Second-order bounds on the dipole moment μ_y of hypofluorous acid

Hypofluorous acid, HOF, lies in the yz plane, with z pointing from O to F and H on the +y side. It has O–H = 0.97 Å, O–F = 1.42 Å and ∠HOF = 98°. Ĥ is the Coulomb Hamiltonian of 14 electrons (4 more are frozen) in 9 orbitals: 3a′² 4a′² 5a′² 1a″² 6a′² 7a′² 2a″² of Hartree–Fock (RHF) in cc-pVDZ, and the 2 virtual combinations closest to the STO-3G space. Its rounded integrals define a finite-basis problem, not the continuum one. Energies are in Eh, with totals counted from E(RHF) = −174.746 Eh. The Fock levels are 3a′ −1.648 (75% on F), 4a′ −1.311 (62% on O), 5a′ −0.772 (49% on O), 1a″ −0.717 (72% on F), 6a′ −0.679 (66% on F), 7a′ −0.599 (53% on F), 2a″ −0.536 (72% on O), 8a′ 0.269 (58% on O) and 9a′ 0.494 (64% on H). Percentages are uncertified weights of orbitals on atoms and, below, of vectors in excitations i → a of the RHF determinant (only the largest are listed).

ψ is the lowest of 302 ¹A′ states (in Cs), and A is the dipole moment μ_y, Σqy over all charges q, about the centre of nuclear charge (in D). Operators are projected on these states. Enclose ⟨A⟩ in ψ with a width quadratic in the error of the trial states φ: the normalized Møller–Plesset wavefunctions through a given order. A sharp floor under the second level may be used. Bounds are rounded outwards. Widths are taken from the printed bounds; other table entries, intermediate steps and diagnostics use unrounded values.

As exceptions, shares of the width and ratios quoted in the text come from the printed numbers. The bound s on the sine of φ's angle to ψ is rounded up.

The one-electron matrix of A has the rounded eigenvalues −5.01, −1.24, −1.17, 0.16, 0.21, 0.25, 0.26, 1.73, 1.96, and the frozen electrons add 1.02. Filling the unrounded ones from either end with 7 pairs gives A₋ = −12.1 ≤ A ≤ A₊ = 7.9. The second ¹A′ level (72% 7a′ → 8a′), rounded down, is β = 0.220. A verified Cholesky factorization of Ĥ − β plus a rank-one term proves that only ψ lies below it (this step needs the whole matrix, and is not timed below). Let E and a be the means in φ, r = (Ĥ − E)φ, σ = ‖r‖ and f = (A − a)φ. By Temple and Eckart, the sine of φ's angle to ψ is at most s = σ/√(σ² + (β − E)²).

For x ⊥ φ, subtracting [Ĥ, |x⟩⟨φ| − |φ⟩⟨x|] from A leaves ⟨A⟩ unchanged since ψ is an eigenstate (the hypervirial theorem). In φ, the mean becomes a′ = a − 2⟨r, x⟩ and the spread ρ = ‖f − Kx‖, where K is Ĥ − E projected off φ. Splitting ψ along and across φ then puts ⟨A⟩ between a′ ∓ 2sρ + s²(A∓ − a′ ∓ 2σ‖x‖), and solving Kx ≈ f removes the term linear in s.

Order 4 has E = −0.0821 and σ = 0.01117, so s = 0.01117/√(0.01117² + 0.3021²) ≈ 0.0370. It has a = 1.7383, ‖f‖ = 2.912 and ⟨r, f⟩ = 0.00634. On f, K has mean 0.88937 and root mean square 0.91098, so the best multiple is x = (0.88937/0.91098²) f = 1.07 f, with ρ = 2.912×√(1 − (0.88937/0.91098)²) ≈ 0.631. With x minimizing ρ among m vectors f, Kf, …:
m | ms | ρ | ‖x‖ | a′ | 2sρ | lower | upper
0 | – | 2.91 | 0 | 1.7383 | 0.215 | 1.50 | 1.97
1 | 2 | 0.631 | 3.12 | 1.7247 | 0.0466 | 1.65 | 1.78
2 | 8 | 0.236 | 3.40 | 1.7224 | 0.0174 | 1.685 | 1.749
4 | 15 | 0.0751 | 3.47 | 1.7218 | 0.00555 | 1.697 | 1.736
8 | 23 | 0.0171 | 3.49 | 1.7216 | 0.00126 | 1.701 | 1.732
16 | 33 | 0.000366 | 3.49 | 1.7217 | 2.70×10⁻⁵ | 1.702 | 1.731

At m = 8 the bounds are 1.7216 − 0.00126 − 0.00137×(13.82 + 0.078) and 1.7216 + 0.00126 + 0.00137×(6.18 + 0.078). The two terms in ρ are then 8.1% of the width, against 91% at m = 0. The last x is 51% 5a′ → 9a′ and 37% 7a′ → 9a′, and its largest contributions to a′ − a are −0.0043 (7a′ → 9a′), −0.0038 (5a′ → 9a′) and −0.0016 (5a′ 6a′² → 8a′² 9a′).

Diagonalization gives 1.72162, from which these errors are counted. Each row uses the first m within 15% of its best width (before clipping to A's range), and the last column divides its width by 0.187, the distance from RHF's 1.909 to the uncertified true 1.722 (A₋ or A₊ marks a bound no better than that):
φ | dimension | σ | s | error of a | of the last a′ | width at m = 0 | m used | lower | upper | relative width
RHF | 1 | 0.366 | 0.858 | 0.19 | 0.021 | 20 | 2 | −12 | A₊ | 110
order 1 | 76 | 0.119 | 0.378 | 0.17 | 0.0027 | 7.4 | 4 | −0.5 | 2.9 | 18
order 2 | 302 | 0.0526 | 0.173 | 0.092 | 0.00094 | 2.8 | 4 | 1.26 | 1.96 | 3.7
order 3 | 302 | 0.0242 | 0.0802 | 0.042 | 0.00037 | 1.1 | 8 | 1.62 | 1.77 | 0.80
order 4 | 302 | 0.0112 | 0.0370 | 0.017 | 0.00012 | 0.47 | 8 | 1.701 | 1.732 | 0.17
order 6 | 302 | 0.00251 | 0.00831 | 0.0018 | 1.0×10⁻⁵ | 0.099 | 16 | 1.7206 | 1.7221 | 0.0080
order 8 | 302 | 0.000694 | 0.00230 | −1.8×10⁻⁵ | 1.1×10⁻⁶ | 0.027 | 16 | 1.72154 | 1.72166 | 0.00064

From order 1 to order 8, s falls 160-fold, the plain width 270-fold and the corrected one 28000-fold. The RHF value, 1.9093598, is first excluded by order 3, and order 8 proves that correlation in this space lowers ⟨A⟩ by 0.18769 to 0.18782 D. ⟨A⟩ is positive, as order 2 is the first to prove. Of the uncertified shift, −0.187, changes of occupation (chiefly 5a′ −0.019, 6a′ −0.060, 7a′ −0.020, 8a′ +0.087 and 9a′ +0.026) supply −0.088. The other −0.099 is off-diagonal, A_pq times the density matrix, with its largest terms from 5a′–9a′ (2×1.78×(−0.0210) ≈ −0.075), 7a′–9a′ (2×1.19×(−0.0247) ≈ −0.059) and 4a′–7a′ (2×1.49×0.00664 ≈ 0.020).

Changing O–F from 1.42 Å, with new orbitals, order 8 gives:
O–F | RHF | range | s | m | ρ | a′ | lower | upper
1.20 Å | 1.82 | [−12, 7.9] | 0.00053 | 16 | 8.3×10⁻⁵ | 1.6679360 | 1.6679320 | 1.6679378
1.70 Å | 1.97 | [−12.1, 7.9] | 0.011 | 16 | 0.0014 | 1.6895 | 1.6879 | 1.6903
1.90 Å | 2 | [−12.1, 7.9] | 0.028 | 8 | 0.019 | 1.638 | 1.626 | 1.645
2.30 Å | 2.04 | [−12.1, 7.9] | 0.29 | 2 | 0.21 | 1.5 | 0.2 | 2.2